How much do the electrons of the thorium atom repel?

The thorium atom has 90 electrons and a fixed nucleus, with H = Σᵢ(−½∇ᵢ² − 90/rᵢ) + W (continuum, nonrelativistic, atomic units), where W sums 1/rᵢⱼ over 4005 pairs. Bound ⟨W⟩ and ⟨Σ1/rᵢ⟩ in an exact ground state, of energy E.

Bounds are rounded outwards (lower ones down, upper ones up). The gap and percentages come from the printed numbers.

The Hartree–Fock determinant [Rn] 5f² 6d 7s ⁵K gives E ≤ −24359. So for any number t, a lower bound L on H + tW gives, in the ground state, t⟨W⟩ ≥ L − E ≥ L + 24359. Smearing the 90 electrons to Gaussians of width s lowers their repulsion, and their difference from a screening charge (charges q shaped like exp(−r²/a²)) has a positive Coulomb energy. Dropping that square gives Onsager's inequality W ≥ Σᵢu(rᵢ) − D, with u(r) = maxₛ[Σq erf(r/√(a² + s²))/r − 1/(√(2π)s)] and D = ΣΣqq′/√(π(a² + a′²)). That leaves independent electrons, whose lowest levels we add up. At t = 0, (q, a) = (3.9, 0.024), (16.3, 0.091), (39, 0.29), (28.8, 0.98) gives D ≤ 9467.25 (the unrounded sum of self-energies near 253, 1165, 2092, 338 and cross terms near 762, 590, 129, 2360, 538, 1240). At a few radii, with one term for each Gaussian and the smeared electron's self-energy last, adding the terms as rounded:

r | best s | u(r) | screened charge 90 − ru
0.01 | 0.012 | 157 + 200 + 152 + 33 − 33 = 509 | 84.9
0.03 | 0.017 | 111 + 192 + 151 + 33 − 23 = 464 | 76.1
0.1 | 0.036 | 39.0 + 138.8 + 144.9 + 33.0 − 11.1 = 344.6 | 55.5
0.3 | 0.085 | 13.0 + 54.3 + 109.2 + 32.0 − 4.7 = 203.8 | 28.9
1 | 0.31 | 3.90 + 16.30 + 38.97 + 23.94 − 1.29 = 81.82 | 8.2
3 | 1.2 | 1.30 + 5.43 + 12.99 + 9.54 − 0.33 = 28.93 | 3.2
10 | 4.2 | 0.390 + 1.629 + 3.897 + 2.877 − 0.095 = 8.698 | 3.0

Lower bounds on the filled levels of −½∇² − 90/r + u are 1s² −3557.16, 2s² −618.80, 2p⁶ −600.09, 3s² −156.25, 3p⁶ −146.67, 3d¹⁰ −128.31, 4s² −39.35, 4p⁶ −34.89, 4d¹⁰ −26.48, 4f¹⁴ −14.82, 5s² −8.75, 5p⁶ −7.01, 5d¹⁰ −3.94, 6s² −1.53, 6p⁶ −1.11, 6d⁴ −0.58, so E ≥ −15299.40 − 9467.25 ≥ −24767. That gap, 408 or 1.7% of the upper bound's size, gets divided by t, so t can't be small, while a large t distorts the atom.

The ground state's kinetic energy is |E| (virial theorem), so rescaling it gives the sharper 2|E| − t⟨W⟩ ≤ 2√(|E||L|). As |E| − √(|E||L|) grows with |E| here, 24359 may stand for |E|. The table shows both versions.

t | L | ⟨W⟩, plain | ⟨W⟩, rescaled
−1 | −37260 | ≤ 12901 | ≤ 11536
−0.7 | −32851 | ≤ 12132 | ≤ 11227
−0.5 | −30211 | ≤ 11704 | ≤ 11075
−0.3 | −27823 | ≤ 11547 | ≤ 11163
−0.2 | −26728 | ≤ 11845 | ≤ 11571
−0.15 | −26207 | ≤ 12320 | ≤ 12095
−0.07 | −25413 | ≤ 15058 | ≤ 14898
0.07 | −24167 | ≥ 2742 | ≥ 2748
0.15 | −23533 | ≥ 5506 | ≥ 5554
0.2 | −23166 | ≥ 5965 | ≥ 6039
0.3 | −22491 | ≥ 6226 | ≥ 6350
0.5 | −21350 | ≥ 6018 | ≥ 6216
0.7 | −20440 | ≥ 5598 | ≥ 5843

At t = −0.5, with u and D multiplied by 0.5, (q, a) = (2.5, 0.019), (9.2, 0.06), (31.2, 0.16), (47.1, 0.42) gives 0.5D ≤ 6620.14 (the unrounded sum of self-energies near 65.6, 281, 1214, 1054 and cross terms near 206, 273, 158, 948, 576, 1845) and, per electron, the lower bounds 1s² −3759.19, 2s² −775.66, 2p⁶ −765.18, 3s² −270.14, 3p⁶ −264.14, 3d¹⁰ −252.62, 4s² −120.98, 4p⁶ −117.66, 4d¹⁰ −111.31, 4f¹⁴ −102.33, 5s² −65.52, 5p⁶ −63.72, 5d¹⁰ −60.33, 5f¹² −55.69, so H + tW ≥ −23590.68 − 6620.14 ≥ −30211. Hence ⟨W⟩ ≤ 2(24359 − √(24359 × 30211))/(−0.5) ≤ 11075.

At t = 0.3, with u and D multiplied by 1.3, (q, a) = (4.4, 0.026), (16.6, 0.099), (33, 0.33), (16.1, 1) gives 1.3D ≤ 8932.28 (the unrounded sum of self-energies near 386, 1444, 1711, 134 and cross terms near 1047, 643, 104, 2332, 390, 740) and, per electron, the lower bounds 1s² −3481.27, 2s² −567.94, 2p⁶ −544.73, 3s² −127.25, 3p⁶ −116.22, 3d¹⁰ −95.23, 4s² −23.83, 4p⁶ −19.28, 4d¹⁰ −10.93, 5s² −2.24, 5p⁶ −1.01, 4f¹⁴ −0.25, 6s² −0.02, 5d⁶ −0.01, 6p⁶ −0.01, 7s² −0.01, 7p⁶ −0.01, so H + tW ≥ −13557.84 − 8932.28 ≥ −22491. Hence ⟨W⟩ ≥ 2(24359 − √(24359 × 22491))/0.3 ≥ 6350.

So 6350 ≤ ⟨W⟩ ≤ 11075, around the determinant's 9104. The width is 52% of that value and 12 times the energy gap, and rescaling removed 11% of the plain interval. The virial theorem also gives 90⟨Σ1/rᵢ⟩ = ⟨W⟩ + 2|E|, so ⟨Σ1/rᵢ⟩ is between (6350 + 48718)/90 ≥ 611 and (11075 + 49534)/90 ≤ 674. The determinant has 2 × 89.4 + 2 × 21.2 + 6 × 21.2 + 2 × 8.3 + 6 × 8.3 + 10 × 8.2 + 2 × 3.8 + 6 × 3.7 + 10 × 3.5 + 14 × 3.3 + 2 × 1.7 + 6 × 1.6 + 10 × 1.4 + 2 × 0.9 + 2 × 0.7 + 6 × 0.6 + 1 × 0.4 + 1 × 0.2 ≈ 642, subshell by subshell. The ratio of repulsion to nuclear attraction, ⟨W⟩/(⟨W⟩ + 2|E|), lies between 0.113 and 0.186, where Thomas–Fermi theory has 1/7.